A screened interlayer exciton

For layers 0.5 apart with screening length r₀ = 1, the attraction is modelled as v = ∫₀^∞ e^(−t) dt/√(r² + 0.25 + t²). In excitonic units the relative motion in the continuum plane has H = −½∇² + V, with V = −v. Enclose E, the lowest level with angular momentum m = 0.

Bounds are rounded outwards (lower ones down, upper ones up), and coefficients so as to lower each tangent and raise the parabola. Gaps and percentages come from the printed numbers.

Near 0, v ≈ 1.184, and far out v ≈ 1/r − 1.125/r³. Since V ≥ −1/r, the Coulomb level with no nodes, n = 1/2, gives E ≥ −1²/(2·0.5²) = −2. V is convex in 1/r, so it lies above its tangent at r = 0.78, −0.402 − 0.3083/r. Hence E ≥ −0.402 − 0.3083²/(2·0.5²) ≥ −0.593. V is concave in r², so it lies below the parabola −0.696 + 0.0731r² that touches at r = 1.6. Its frequency is ω = √0.1462, so E ≤ −0.696 + ω ≤ −0.313.

The positive function ψ = (r + 0.8)^(0.76) exp(−0.95r) has
  Hψ/ψ = V − 0.45125 + 1.197/(r + 0.8) + 0.0912/(r + 0.8)².
Interval arithmetic shows that this exceeds −0.456 everywhere, so by Barta's theorem E does too.
Some values, each from the unrounded v:
r | r·v | V | tangent | parabola | Hψ/ψ
0.05 | 0.0591 | −1.18 | −6.57 | −0.696 | −0.0978
0.2 | 0.227 | −1.13 | −1.94 | −0.693 | −0.296
0.4 | 0.407 | −1.02 | −1.17 | −0.684 | −0.409
0.8 | 0.629 | −0.786 | −0.787 | −0.649 | −0.454
1 | 0.696 | −0.696 | −0.710 | −0.623 | −0.454
2 | 0.859 | −0.430 | −0.556 | −0.404 | −0.442
4 | 0.948 | −0.237 | −0.479 | 0.474 | −0.435
8 | 0.984 | −0.123 | −0.441 | 3.98 | −0.437

Temple's E ≥ ⟨H⟩ − variance/(ρ − ⟨H⟩) needs a floor ρ under all but one level of m = 0. The tangent at r = 2.9, with n = 3/2, gives −0.0425 − 0.792²/(2·1.5²) ≥ −0.1819. That is used as ρ. The trial φ = (1 + r)exp(−r) has Hφ = (1 − 0.5r)exp(−r) + Vφ, so ⟨H⟩ ≈ 0.1667 − 0.6034 = −0.4367, the first term being kinetic, with variance 3.39e-4. Subtracting 3.39e-4/0.255 gives E ≥ −0.4381.

Lehmann's and Ritz's bounds from (1 + αr)exp(−αr), with a geometric sequence of α chosen afresh in each row. The moments (uncertified) are Ritz's, and the variance is that of the mixture with the highest Temple bound. Gaps are relative to the binding at the best upper bound.
functions | first α | ratio | ⟨r⟩ | ⟨v⟩ | variance | lower | upper | gap/binding | seconds, given the α
1 | 1 | – | 1.56 | 0.603 | 3.4e-4 | −0.4381 | −0.4367 | 0.0032 | 0.2
2 | 1 | 3 | 1.56 | 0.603 | 1.3e-4 | −0.43722 | −0.43674 | 0.0011 | 0.02
3 | 1 | 2 | 1.55 | 0.606 | 6.1e-6 | −0.436808 | −0.436785 | 5.3e-5 | 0.03
5 | 0.7 | 1.5 | 1.55 | 0.606 | 1.2e-6 | −0.4367902 | −0.4367871 | 7.1e-6 | 0.04
8 | 0.9 | 1.3 | 1.55 | 0.606 | 2.5e-8 | −0.436788253 | −0.436788183 | 1.6e-7 | 0.06

So −0.436788253 ≤ E ≤ −0.436788183. Half of the variance comes from r < 0.14 with one function, and from r < 7.4 with 8. Relative to the binding energy, the earlier lower bounds fall short of the best upper one by 358% (Coulomb), 36% (tangent) and 4.4% (Barta).

Varying r₀:
r₀ | tangent | parabola | lower | upper
0.35 | −0.806 | −0.389 | −0.57491 | −0.57490
0.7 | −0.674 | −0.345 | −0.49050 | −0.49049
1 | −0.593 | −0.313 | −0.43679 | −0.43678
1.4 | −0.513 | −0.28 | −0.38328 | −0.38327
2.8 | −0.3575 | −0.2097 | −0.27584 | −0.27583